Ir¹⁰⁺ with a weaker or stronger exclusion principle

The iridium ion Ir¹⁰⁺ has 67 electrons and a fixed nucleus, with H = Σᵢ(−½∇ᵢ² − 77/rᵢ) + W (continuum, nonrelativistic, atomic units), where W sums 1/rᵢⱼ over 2211 pairs. Suppose that the electrons were fermions with g spin states: g = 2 is the real case, and g = 67 has the same lowest energy as bosons. Bound the lowest energy E(g) for g = 1, 2, 3, 6, 8 and 67.

Bounds on energies and on their ratios are rounded outwards (lower ones down, upper ones up). Gaps and percentages come from the printed numbers.

Without W, shell n holds gn² particles at −2964.5/n²:

g | shell populations | Σ 1/(2n²) | E(g) ≥
1 | 1, 4, 9, 16, 25, 12 | 8/3 | −15811
2 | 2, 8, 18, 32, 7 | 207/50 | −24547
3 | 3, 12, 27, 25 | 169/32 | −31313
6 | 6, 24, 37 | 145/18 | −47762
8 | 8, 32, 27 | 19/2 | −56326
67 | 67 | 67/2 | −198622

Smearing the 67 electrons to Gaussians of width s lowers their repulsion, and their difference from a screening charge (charges q shaped like exp(−r²/a²)) has a positive Coulomb energy. Dropping that square gives Onsager's inequality W ≥ Σᵢu(rᵢ) − D, with u(r) = maxₛ[Σq erf(r/√(a² + s²))/r − 1/(√(2π)s)] and D = ΣΣqq′/√(π(a² + a′²)). That leaves independent electrons, whose lowest levels we add up. This holds for every g, with g(2l + 1) places in each level of −½∇² − 77/r + u.

For g = 1, (q, a) = (3.2, 0.041), (12.1, 0.14), (26.2, 0.41), (25.1, 0.99) gives D ≤ 3920.15 and, per electron, the lower bounds 1s −2714.02, 2s −526.53, 2p³ −518.62, 3s −159.29, 3p³ −154.57, 3d⁵ −145.23, 4s −54.04, 4p³ −51.42, 4d⁵ −46.30, 4f⁷ −38.94, 5s −19.06, 5p³ −17.70, 5d⁵ −15.07, 5f⁷ −11.37, 6s −7.66, 6p³ −7.04, 5g⁹ −6.83, 6d⁵ −5.90, 6f³ −4.43, so E(1) ≥ −7218.08 − 3920.15 ≥ −11139. Hartree–Fock for 1s 2s 2p³ 3s 3p³ 3d⁵ 4s 4p³ 4d⁵ 4f⁷ 5s 5p³ 5d⁵ 5f⁷ 5g⁹ 6s 6p³ 6d⁵ 6f³ gives E(1) ≤ −10994.

For g = 2, (q, a) = (3.6, 0.027), (13.8, 0.098), (27.4, 0.29), (21.8, 0.64) gives D ≤ 6245.01 (the unrounded sum of self-energies near 191, 775, 1033, 296 and cross terms near 551, 382, 138, 1394, 524, 959) and, per electron, the lower bounds 1s² −2577.10, 2s² −437.30, 2p⁶ −421.76, 3s² −107.99, 3p⁶ −100.38, 3d¹⁰ −85.82, 4s² −28.48, 4p⁶ −25.15, 4d¹⁰ −18.93, 4f¹⁴ −10.57, 5s² −9.57, 5p⁵ −8.40, so E(2) ≥ −10842.10 − 6245.01 ≥ −17088. Hartree–Fock for [Kr] 4d¹⁰ 4f¹⁴ 5s² 5p⁵ gives E(2) ≤ −16779.

For g = 3, (q, a) = (2.4, 0.017), (9.2, 0.055), (25.9, 0.16), (29.2, 0.49) gives D ≤ 8005.38 and, per electron, the lower bounds 1s³ −2472.06, 2s³ −378.54, 2p⁹ −356.63, 3s³ −82.09, 3p⁹ −72.79, 3d¹⁵ −55.28, 4s³ −20.53, 4p⁹ −17.25, 4d¹³ −11.58, so E(3) ≥ −13859.43 − 8005.38 ≥ −21865. Hartree–Fock for 1s³ 2s³ 2p⁹ 3s³ 3p⁹ 3d¹⁵ 4s³ 4p⁹ 4d¹³ gives E(3) ≤ −21419.

For g = 6, (q, a) = (4.6, 0.015), (19.1, 0.059), (21.1, 0.18), (22.1, 0.32) gives D ≤ 12515.71 and, per electron, the lower bounds 1s⁶ −2238.07, 2s⁶ −271.39, 2p¹⁸ −235.89, 3s⁶ −42.80, 3p¹⁸ −32.46, 3d¹³ −15.59, so E(6) ≥ −20346.53 − 12515.71 ≥ −32863. Hartree–Fock for 1s⁶ 2s⁶ 2p¹⁸ 3s⁶ 3p¹⁸ 3d¹³ gives E(6) ≤ −32059.

For g = 8, (q, a) = (3.7, 0.012), (5.4, 0.028), (27.1, 0.074), (30.1, 0.27) gives D ≤ 14933.32 and, per electron, the lower bounds 1s⁸ −2118.03, 2s⁸ −226.59, 2p²⁴ −184.91, 3s⁸ −35.92, 3p¹⁹ −25.98, so E(8) ≥ −23975.78 − 14933.32 ≥ −38910. Hartree–Fock for 1s⁸ 2s⁸ 2p²⁴ 3s⁸ 3p¹⁹ gives E(8) ≤ −37895.

For g = 67, (q, a) = (2.3, 0.0061), (17.4, 0.013), (33.3, 0.025), (13.9, 0.048) gives D ≤ 74527.99 (the unrounded sum of self-energies near 346, 9291, 17695, 1606 and cross terms near 3145, 3358, 746, 23203, 5488, 9651) and, per electron, the lower bounds 1s⁶⁷ −588.04, so E(67) ≥ −39398.68 − 74527.99 ≥ −113927. Hartree–Fock for 1s⁶⁷ gives E(67) ≤ −108629. By hand, 67 copies of exp(−ζr) with ζ = 77 − 5 × 66/16 = 56.375 give −67ζ²/2 ≤ −106467.

Each gap, split by evaluating the steps in the determinant, against its exchange and self-interaction energy X (uncertified):

g | gap | gap/upper bound's size | smearing loss | dropped square | the rest | X | gap/X
1 | 145 | 1.3% | 53 | 90 | 2 | 252 | 0.58
2 | 309 | 1.8% | 134 | 172 | 3 | 318 | 0.97
3 | 446 | 2.1% | 198 | 244 | 4 | 364 | 1.2
6 | 804 | 2.5% | 354 | 443 | 7 | 458 | 1.8
8 | 1015 | 2.7% | 443 | 562 | 10 | 506 | 2.0
67 | 5298 | 4.9% | 2036 | 3215 | 47 | 1109 | 4.8

Thomas–Fermi theory would make E proportional to g^(2/3), which ratios of the bounds can test.

g | (g/2)^(2/3) | E(g)/E(2), certified | that scaling is
1 | 0.630 | 0.643 to 0.664 | too small
3 | 1.310 | 1.253 to 1.304 | too large
6 | 2.080 | 1.876 to 1.959 | too large
8 | 2.520 | 2.217 to 2.319 | too large
67 | 10.392 | 6.357 to 6.790 | too large

So the exclusion principle costs Ir¹⁰⁺ between 91541 and 97148 hartree.